Contact forces on a line: energy bounds for ABC with masses 1 : 4 : 4

Particles on a continuous line, at zero total momentum, have H = Σpᵢ²/2mᵢ − Σgᵢⱼ δ(xᵢ − xⱼ), with ħ = 1, masses m_A = 1, m_B = 4 and m_C = 4, and couplings g_AC = 1, g_BC = 3 and g_AB = 1, 2 or 5. Bound the bottom E of the spectrum of ABC, and test its stability.

Bounds given as decimals are rounded outwards (lower ones down, upper ones up), and decimal values of ε down. Percentages come from the printed numbers.

Pairs. If the kinetic energy is shared out as Σaᵢⱼpᵢⱼ², with pᵢⱼ conjugate to xᵢ − xⱼ, each attractive pair contributes at least −g²/4a. With μ the reduced mass, the naive a = 1/(4μ) drops the pairs' overall motion, and Hall and Post's a = (mᵢ + mⱼ)/(2μΣm) does not. Their optimized version also mixes spectators' momenta into each pᵢⱼ (particles are numbered alphabetically). Percentages are gaps to the best upper bound, relative to its size.
For g_AB = 1, the attractive pairs AB, AC and BC get a = (5/16, 5/16, 1/8) and E ≥ −4/5 − 4/5 − 18 = −98/5 (86%), or a = (25/72, 25/72, 2/9) and E ≥ −18/25 − 18/25 − 81/8 ≥ −11.57 (9.6%). With p₁₂ = (p₁ − p₂)/2 − (11/24)p₃, p₁₃ = (p₁ − p₃)/2 − (11/24)p₂ and p₂₃ = (p₂ − p₃)/2, the shares can be a = (0.2933, 0.2933, 0.2489), rounded down, and E ≥ −10.75 (1.8%).
For g_AB = 2, the attractive pairs AB, AC and BC get a = (5/16, 5/16, 1/8) and E ≥ −16/5 − 4/5 − 18 = −22 (78%), or a = (25/72, 25/72, 2/9) and E ≥ −72/25 − 18/25 − 81/8 = −549/40 (11%). With p₁₂ = (p₁ − p₂)/2 − (26/61)p₃, p₁₃ = (p₁ − p₃)/2 − (51/124)p₂ and p₂₃ = (p₂ − p₃)/2 + (1/20)p₁, the shares can be a = (0.4102, 0.1985, 0.2462), rounded down, and E ≥ −12.84 (3.6%).
For g_AB = 5, the attractive pairs AB, AC and BC get a = (5/16, 5/16, 1/8) and E ≥ −20 − 4/5 − 18 = −194/5 (75%), or a = (25/72, 25/72, 2/9) and E ≥ −18 − 18/25 − 81/8 ≥ −28.85 (30%). With p₁₂ = (p₁ − p₂)/2 − (7/20)p₃, p₁₃ = (p₁ − p₃)/2 − (5/24)p₂ and p₂₃ = (p₂ − p₃)/2 + (1/5)p₁, the shares can be a = (0.5441, 0.1203, 0.2275), rounded down, and E ≥ −23.46 (5.7%).

Orderings. Cut space into the orderings of the particles, and split each contact's g into shares y and y′ for the two orderings that meet there. In one ordering, give the particles numbers u that step up by y from left to right. Completing the squares |∂ᵢΨ + 2mᵢuᵢΨ|², with Σmu shifted to 0, absorbs those shares and leaves the energy ε = −2[Σmu² − (Σmu)²/Σm], so E ≥ min ε. One choice is y = g/2. Another is Barta's, 2mᵢuᵢ = −∂ᵢ ln ψ for ψ = exp(−Σκᵢⱼ|xᵢ − xⱼ|) with κ = μg, and then ε is ψ's local energy. Mirror images are counted together.
For g_AB = 1, κ = 4/5 (AB), 4/5 (AC) and 6 (BC).
ordering | ε for y = g/2 | 2mu from ψ | its ε
ABC | −106/9 | −8/5, −26/5, 34/5 | −261/25
ACB | −106/9 | −8/5, −26/5, 34/5 | −261/25
BAC | −4 | −34/5, 0, 34/5 | −289/25
Halving is limited by ABC, where u = (0, 1/2, 2) and E ≥ −2[17 − 10²/9] = −106/9 (12%). Barta's choice is limited by BAC, and gives E ≥ −289/25 (9.5%).
For g_AB = 2, κ = 8/5 (AB), 4/5 (AC) and 6 (BC).
ordering | ε for y = g/2 | 2mu from ψ | its ε
ABC | −130/9 | −12/5, −22/5, 34/5 | −277/25
ACB | −106/9 | −12/5, −26/5, 38/5 | −337/25
BAC | −82/9 | −38/5, 4/5, 34/5 | −333/25
Halving is limited by ABC, where u = (0, 1, 5/2) and E ≥ −2[29 − 14²/9] = −130/9 (17%). Barta's choice is limited by ACB, and gives E ≥ −337/25 (8.8%).
For g_AB = 5, κ = 4 (AB), 4/5 (AC) and 6 (BC).
ordering | ε for y = g/2 | 2mu from ψ | its ε
ABC | −250/9 | −24/5, −2, 34/5 | −89/5
ACB | −106/9 | −24/5, −26/5, 10 | −137/5
BAC | −340/9 | −10, 16/5, 34/5 | −117/5
Halving is limited by BAC, where u = (0, 5/2, 3) and E ≥ −2[169/4 − (29/2)²/9] = −340/9 (70%). Barta's choice is limited by ACB, and gives E ≥ −137/5 (23%).

Best shares. Maximizing min ε, with y + y′ ≥ g at each contact, is a convex problem, whose solution is rounded here. The last column compares its multipliers with the orderings' probabilities in the best one-term trial state, each rounded so that they add up to 1. For g_AB = 1:
ordering | y | ε | probability
ABC | 0.188, 1.5 | −10.57 | 0.443 / 0.445
ACB | 0.188, 1.5 | −10.57 | 0.443 / 0.444
BAC | 0.812, 0.812 | −10.55 | 0.114 / 0.111
So E ≥ −10.57, and with six decimals in y, E ≥ −10.5625 (0.018%, 0.05 s).
For g_AB = 2:
ordering | y | ε | probability
ABC | 0.709, 1.473 | −12.40 | 0.428 / 0.446
ACB | 0.552, 1.527 | −12.41 | 0.422 / 0.411
BAC | 1.291, 0.448 | −12.42 | 0.150 / 0.143
So E ≥ −12.42, and with six decimals in y, E ≥ −12.401 (0.097%, 0.01 s).
For g_AB = 5:
ordering | y | ε | probability
ABC | 2.327, 1.285 | −22.29 | 0.417 / 0.447
ACB | 1.575, 1.715 | −22.29 | 0.359 / 0.329
BAC | 2.673, −0.575 | −22.30 | 0.224 / 0.224
So E ≥ −22.30, and with six decimals in y, E ≥ −22.286 (0.36%, 0.01 s).

Upper bounds. The state exp(−Σ c × gap between neighbours) is continuous if each rate c depends only on the two groups that the gap separates, and an ordering then has weight Π1/c, as does its mirror image.
For g_AB = 1, ψ has c = 8/5 (A|BC), 34/5 (B|AC) and 34/5 (C|AB), and the weighted mean of its ε gives E ≤ −1003/95. Rates (1.7, 6.8, 6.8) give −10.5588, and a sum of six such terms gives −10.5606 (0.5 s).
For g_AB = 2, ψ has c = 12/5 (A|BC), 38/5 (B|AC) and 34/5 (C|AB), and the weighted mean of its ε gives E ≤ −433/35. Rates (2.4, 7.5, 6.9) give −12.380, and a sum of six such terms gives −12.389 (0.5 s).
For g_AB = 5, ψ has c = 24/5 (A|BC), 10 (B|AC) and 34/5 (C|AB), and the weighted mean of its ε gives E ≤ −331/15. Rates (4.9, 9.8, 7.2) give −22.140, and a sum of six such terms gives −22.205 (0.6 s).

Result. The same method bounds the fragments, whose energies are the break-up thresholds. For g_AB = 1, −10.5625 ≤ E ≤ −10.5606. The thresholds obey E(BC) ≥ −9, E(AB) ≥ −2/5 and E(AC) ≥ −2/5, so ABC is stable by at least 1.5. For g_AB = 2, −12.401 ≤ E ≤ −12.389. The thresholds obey E(BC) ≥ −9, E(AB) ≥ −8/5 and E(AC) ≥ −2/5, so ABC is stable by at least 3.3. For g_AB = 5, −22.286 ≤ E ≤ −22.205. The thresholds obey E(AB) ≥ −10, E(BC) ≥ −9 and E(AC) ≥ −2/5, so ABC is stable by at least 12.